Inner projections for two electrons on a sphere, with truncated Coulomb repulsion

Two electrons on the surface of a sphere in ℝ³ have H = −½(∇₁² + ∇₂²) + V, with V = 1/(1 + r) along the chord r, for unit radius. E is the lowest level of symmetry ³P°, whose states are functions of r times z₁ − z₂.

Bounds are rounded outwards (lower ones down, upper ones up). Gaps come from the printed numbers.

Write the state as f(r) times the free state with orbital momenta 0 and 1. On f, H = 1 + K + V, and means ⟨…⟩ have the weight r³ on [0, 2]. Here Krᵏ = ¼k(k + 4) rᵏ − k(k + 2) rᵏ⁻², so Kr² = −8 + 3r² and Kr³ = −15r + (21/4)r³. Its levels are 0, 3, 8, … ⟨Krᵏ⟩ = 0 and ⟨r⟩ = 8/5 give ⟨r²⟩ = 8/3, ⟨r³⟩ = 32/7, ⟨r⁴⟩ = 8, ⟨r⁵⟩ = 128/9, ⟨r⁶⟩ = 128/5 and ⟨r⁷⟩ = 512/11.

Schwarz's inequality gives V ≥ |g⟩⟨g|/⟨g²/V⟩ for any g. Choosing g = (K − ε)f makes this weaker repulsion solvable: it lifts as many of K's levels above ε as the quadratic form G = ⟨fg⟩ + ⟨g²/V⟩ has negative directions. Try f = 1, with Kf = 0 and 1/V = 1 + r:
⟨(1 + r)f²⟩ = ⟨1 + r⟩ = 1 + 8/5 = 13/5.
So G = (13/5)ε² − ε, negative from 0 to 0.385. Hence E − 1 ≥ 0.384.

At ε = 0.39, one level must be lifted:
f = 1 + 0.042r² − 0.0091r³
g = −0.726 + 0.1365r + 0.10962r² − 0.044226r³
⟨fg⟩ ≈ ⟨−0.726 + 0.1365r + 0.079128r² − 0.0318864r³ + 0.00336189r⁴ − 0.00285503r⁵ + 0.000402457r⁶⟩ ≈ −0.44577
⟨g²/V⟩ ≈ ⟨0.527076 + 0.328878r − 0.338734r² − 0.0463936r³ + 0.0940853r⁴ − 0.00975326r⁵ − 0.00774017r⁶ + 0.00195594r⁷⟩ ≈ 0.44477.
G ≈ −0.00100 < 0, so E − 1 ≥ 0.39. Bazley's projection on 1, 2, 4, 8 and 16 of K's eigenfunctions gives 0.3846, 0.39030, 0.390893, 0.39092460 and 0.390925553.

Building f from the first n of 1, r², r³, …, with Rayleigh–Ritz in the same, encloses E − 1. Gaps are relative to V's shift of this level, about 0.391.
n | lower | upper | gap | time
2 | 0.39030 | 0.39097 | 0.17% | 10 ms
3 | 0.390875 | 0.390928 | 0.014% | 10 ms
4 | 0.3909216 | 0.3909257 | 0.0010% | 20 ms
6 | 0.390925551 | 0.390925574 | 5.9×10⁻⁶% | 20 ms
So, with Bazley's lower bound, 1.390925553 ≤ E ≤ 1.390925574.